A Peierls distortion of the Hubbard model of poly(2,5-pentalenylene)

An infinite chain of C8H4 units is modelled by one π orbital on each of the sites A, B, C, D, E, F, G, L (carbon). Each cell's bonds, with the far end's cell offset in brackets, are of four types:
  α: A–B, A–C, F–L, G–L, with t = 2.4
  β: B–D, C–E, D–F, E–G, with t = 2.4
  γ: D–E, with t = 2.2
  δ: L–A(1), with t = 2.2
Coordination numbers are 3 for A, D, E and L, and 2 for B, C, F and G.

  H = −Σ_bonds t T_ij + Σ_sites (U/2) q_i²,

with T_ij = Σ_σ (c†_iσ c_jσ + h.c.) and q_i = n_i − 1. Here U = 8. Energies are in eV. There is n = 1 electron per site, and e is the ground-state energy per site. A static distortion multiplies t by 1 + u on B–D and E–G, and by 1 − u on C–E and D–F, at an elastic cost Ku² per site, with |u| ≤ 1. For which K does the minimum of Φ = e(u) + Ku² provably lie at u ≠ 0, and where?

Bounds on e, Φ and |u| are rounded outwards (lower ones down, upper ones up), and the limits on K down. Gaps come from the printed numbers.

Lower bounds come from Anderson's argument. In a symmetry-averaged state equivalent terms have equal means, so one cell of H − μ Σ q_i has the same mean as any cluster operator h with the same total coefficient for each type of term. That mean is at least the lowest level of h over all particle numbers, or the sum of these if several clusters share h. The equivalent sites are A ~ L, B ~ C ~ F ~ G and D ~ E. At u ≠ 0 only the symmetries that keep the distortion count, so some types split. The coefficients are optimized on the sites B0 D0 E0 F0 (I) and F0 G0 L0 A1 (II), and then on B0 D0 E0 F0 G0 L0 A1, there with T_ij and S_i·S_j allowed on further pairs (S_i the spin at i), in 2 s a point. Sites are named by position, so B1 is site B of cell 1. Upper bounds are from matrix-product states of bond dimension up to 56. The gap between the two is given relative to the energy 1.681 that the undistorted trial state gains over uncorrelated sites, filled at random so as to minimize just the on-site terms. These have energy 0.

At u = 0, with sites numbered from 1 as listed, the coefficients on four sites, at μ = 0, round to
  h on I = −9.6(T_12 + T_24)/2 − 2.2 T_23 + 8(q_1² + q_4²)/2 + 8.16 q_2² − 0.16 q_3².
  h on II = −9.6(T_13 + T_23)/2 − 2.2 T_34 + 8.16 q_3² − 0.16 q_4² + 8(q_1² + q_2²)/2.
With 0, 1, 2, … electrons the lowest levels are about 16.00, 2.59, −6.28, −8.740, −8.742, −8.740, −6.28, 2.59, 16.00 on I; 16.00, 2.59, −6.28, −8.740, −8.742, −8.740, −6.28, 2.59, 16.00 on II. The proved minima give e ≥ [−8.7418 − 8.7418]/8 ≥ −2.186.

At u = 0.5, the coefficients on four sites, at μ = 0, round to
  h on I = −7.2 T_12 − 2.4 T_24 − 2.2 T_23 + 6.55 q_1² + 0.09 q_4² + 8.04 q_2² − 0.04 q_3².
  h on II = −4.8 T_23 − 4.8 T_13 − 2.2 T_34 + 8.11 q_3² − 0.11 q_4² + 1.45 q_2² + 7.91 q_1².
The levels are about 14.64, −0.29, −9.88, −10.063, −10.062, −10.063, −9.88, −0.29, 14.64 on I; 17.36, 3.32, −6.33, −8.724, −8.721, −8.724, −6.33, 3.32, 17.36 on II. The proved minima give e ≥ [−10.0634 − 8.7245]/8 ≥ −2.349.

The table's other lower bounds, including all those on 7 sites, come from separate certificates that are not shown. Unless stated otherwise, what follows uses the better lower bound in each row.
u | lower bound, 4 sites | lower bound, 7 sites | upper bound | gap
0 | −2.186 | −1.820 | −1.681 | 8.3%
0.1 | −2.193 | −1.876 | – | –
0.2 | −2.213 | −1.904 | −1.760 | 8.6%
0.3 | −2.246 | −1.944 | −1.824 | 7.1%
0.4 | −2.291 | −1.996 | −1.896 | 5.9%
0.5 | −2.349 | −2.055 | −1.975 | 4.8%
0.6 | −2.419 | −2.122 | −2.059 | 3.7%
0.8 | −2.593 | −2.276 | −2.244 | 1.9%
1 | −2.798 | −2.462 | – | –

The lattice distorts if some trial state has Φ below the lower bound at u = 0:
  u = 0.2: −1.760 is too high
  u = 0.3: (−1.820 + 1.824)/0.3² proves it for K < 0.044
  u = 0.4: (−1.820 + 1.896)/0.4² proves it for K < 0.475
  u = 0.5: (−1.820 + 1.975)/0.5² proves it for K < 0.620
  u = 0.6: (−1.820 + 2.059)/0.6² proves it for K < 0.663
  u = 0.8: (−1.820 + 2.244)/0.8² proves it for K < 0.662
So u ≠ 0 for every K < 0.663. The bound from four sites would reach K < 0.090. If the trial energy at u = 0 were exact, the limit would be 1.975.

A symmetry reverses u, and e is concave in u since H is linear in it. So between grid points e lies above the chords of the lower bounds. At K = 0.53 the best trial state has Φ ≤ −2.244 + 0.53 × 0.8² ≤ −1.904.
range of u | slope of the chord | Φ is at least | verdict
0 to 0.1 | −0.56 | −1.871 | excluded
0.1 to 0.2 | −0.28 | −1.883 | excluded
0.2 to 0.3 | −0.4 | −1.897 | excluded
0.3 to 0.4 | −0.52 | −1.912 | possible
0.4 to 0.5 | −0.59 | −1.923 | possible
0.5 to 0.6 | −0.67 | −1.932 | possible
0.6 to 0.8 | −0.77 | −1.940 | possible
0.8 to 1 | −0.93 | −1.940 | possible
Solving for the crossings, and rounding outwards, leaves 0.34 ≤ |u| ≤ 1.

At K = 0.37, u = 0.8 gives Φ ≤ −2.007, which leaves 0.65 ≤ |u| ≤ 1. At K = 1, u = 0.4 gives Φ ≤ −1.736, which leaves |u| ≤ 0.66. At K = 3, u = 0 gives Φ ≤ −1.681, which leaves |u| ≤ 0.3.